A particle in a polyiamond of 35 triangles

·· ·· ▲A ·· ▲B ·· ▲C ▼D ▲E ▼F ··
·· ▲G ▼H ▲I ▼J ▲K ▼L ▲M ▼N ▲O ··
▲P ▼Q ▲R ▼S ▲T ▼U ▲V ▼W ▲X ▼Y ··
▼Z ·· ▼a ▲b ▼c ▲d ▼e ▲f ▼g ▲h ▼i

These equilateral triangles of side 1 are joined along their common edges. Bound the lowest eigenvalue λ₁ of the continuum −∇² with hard walls. How much must be known about the higher levels?

Bounds are rounded outwards (lower ones down, upper ones up), and the tabulated levels μ are rounded down and Ritz values up. Gaps come from the printed bounds.

The area is 35√3/4, so Faber–Krahn gives λ₁ ≥ 1.198. Along the three lattice directions, chord lengths ℓ are at most (5, 4, 4) in K, L, M, T, U, V, W, c, d and e; (5, 4, 3) in H, I, J, N, S, X, b, f and g; (5, 3, 3) in G, O, Q, R, Y and a. Each chord costs at least π²/ℓ², |∇ψ|² is 2/3 of the three squared derivatives' sum, and no triangle, listed or not, has a smaller Σ1/ℓ² than the first, so λ₁ ≥ (2π²/3)(1/25 + 1/16 + 1/16) ≥ 1.085.

Crouzeix–Raviart functions are linear on each triangle and match only at edge midpoints. Their lowest level μ obeys μu = 16u − 4s, where s sums u over the other edges of an edge's two triangles. By Collatz–Wielandt, the largest s/u for any positive u on the 42 inner edges bounds μ from below:

edge | u | s | s/u ≤
AH | 20 | 25 + 47 = 72 | 3.600
BJ | 36 | 60 + 71 = 131 | 3.639
CD | 17 | 44 + 18 = 62 | 3.648
CL | 44 | 17 + 75 + 68 = 160 | 3.637
DE | 18 | 17 + 14 + 33 = 64 | 3.556
EF | 14 | 18 + 33 = 51 | 3.643
EN | 33 | 18 + 14 + 56 + 30 = 118 | 3.576
GH | 25 | 20 + 21 + 47 = 88 | 3.520
GQ | 21 | 25 + 17 + 34 = 76 | 3.620
HI | 47 | 20 + 25 + 60 + 65 = 170 | 3.618
IJ | 60 | 36 + 47 + 65 + 71 = 219 | 3.650
IS | 65 | 47 + 60 + 56 + 74 = 237 | 3.647
JK | 71 | 36 + 60 + 75 + 88 = 259 | 3.648
KL | 75 | 44 + 71 + 88 + 68 = 271 | 3.614
KU | 88 | 71 + 75 + 86 + 88 = 320 | 3.637
LM | 68 | 44 + 75 + 56 + 73 = 248 | 3.648
MN | 56 | 33 + 68 + 73 + 30 = 204 | 3.643
MW | 73 | 68 + 56 + 80 + 62 = 266 | 3.644
NO | 30 | 33 + 56 + 18 = 107 | 3.567
OY | 18 | 30 + 33 = 63 | 3.500
PQ | 17 | 21 + 5 + 34 = 60 | 3.530
PZ | 5 | 17 | 3.400
QR | 34 | 21 + 17 + 56 + 30 = 124 | 3.648
RS | 56 | 65 + 34 + 30 + 74 = 203 | 3.625
Ra | 30 | 34 + 56 + 18 = 108 | 3.600
ST | 74 | 65 + 56 + 86 + 63 = 270 | 3.649
TU | 86 | 88 + 74 + 63 + 88 = 313 | 3.640
Tc | 63 | 74 + 86 + 33 + 37 = 230 | 3.651
UV | 88 | 88 + 86 + 80 + 67 = 321 | 3.648
VW | 80 | 73 + 88 + 67 + 62 = 290 | 3.625
Ve | 67 | 88 + 80 + 39 + 37 = 244 | 3.642
WX | 62 | 73 + 80 + 33 + 39 = 225 | 3.630
XY | 33 | 18 + 62 + 39 = 119 | 3.607
Xg | 39 | 62 + 33 + 27 + 20 = 142 | 3.642
ab | 18 | 30 + 33 = 63 | 3.500
bc | 33 | 63 + 18 + 37 = 118 | 3.576
cd | 37 | 63 + 33 + 39 = 135 | 3.649
de | 39 | 67 + 37 + 37 = 141 | 3.616
ef | 37 | 67 + 39 + 27 = 133 | 3.595
fg | 27 | 39 + 37 + 20 = 96 | 3.556
gh | 20 | 39 + 27 + 6 = 72 | 3.600
hi | 6 | 20 | 3.334

So μ ≥ 16 − 4×230/63 = 88/63, from Tc. Liu's bound 1/λ₁ ≤ 1/μ + (0.1893h)² allows for what such functions miss on triangles of side h. With h = 1 it gives λ₁ ≥ 1.330. From above, take a continuous piecewise linear ψ with these values on the lattice with h = 1/2, where dots lie on the wall:

             ·       ·       ·   ·   ·   ·   ·
           ·   ·   ·   ·   ·   4   4   2   ·
         ·   2   ·   4   ·   8   9   6   ·
       ·   4   7  10  11  13  14  12   6   ·
     ·   4   8  13  16  18  19  17  11   5   ·
   ·   2   6  11  16  19  20  18  14   7   ·
 ·   0   ·   6  11  15  16  16  13   8   ·   ·   ·
   ·   ·   ·   5   7   9   9   8   6   3   1   ·
     ·       ·   ·   ·   ·   ·   ·   ·   ·   ·

With Σψ² = 5913 and Σψψ′ = 15818 over neighbouring pairs, λ₁ ≤ 32(17739 − 15818)/(17739 + 15818) ≤ 1.832. On finer meshes, the same two methods give:

h | edges | μ | lower | upper | gap/upper | time
1/2 | 189 | 1.601 | 1.578 | 1.822 | 13% | 20 ms
1/4 | 798 | 1.6554 | 1.649 | 1.740 | 5.2% | 40 ms
1/8 | 3276 | 1.6776 | 1.676 | 1.712 | 2.1% | 90 ms
1/16 | 13272 | 1.6868 | 1.686 | 1.701 | 0.88% | 1.1 s (also bounding λ₂ to λ₅)

The finest mesh also proves λ₂ ≥ ρ = 3.08. For a normalized trial state u of energy Λ < ρ and a field σ with div σ = −Λu, let η² = ∫|σ − ∇u|². Lehmann–Goerisch gives 1/λ₁ ≤ 1/Λ + ρη²/(Λ²(ρ − Λ)).

degree | triangles | η² | lower | upper Λ | gap/upper | time
2 | 140 | 0.027 | 1.654 | 1.713 | 3.4% | 30 ms
4 | 140 | 0.0070 | 1.682 | 1.698 | 0.94% | 40 ms
2 | 256, graded | 0.0036 | 1.6887 | 1.69672 | 0.47% | 30 ms
4 | 372, graded | 3.3×10⁻⁵ | 1.693539 | 1.693613 | 0.0044% | 70 ms

Keep degree 4 without grading, whose lowest Ritz values are 1.6980, 3.100, 4.849 and 5.724. With n states, ρ must bound level n + 1 and exceed the n-th of these.

n | source of ρ | ρ | λ₁ ≥ | gap/1.6980
1 | two equal discs (Krahn–Szegő) | 2.39 | 1.674 | 1.4%
1 | h = 1/2 | 2.87 | 1.680 | 1.1%
1 | h = 1/4 | 3.01 | 1.681 | 1.0%
1 | h = 1/16 | 3.08 | 1.682 | 0.94%
2 | h = 1/16 | 4.82 | 1.687 | 0.65%
4 | h = 1/16 | 6.59 | 1.6885 | 0.56%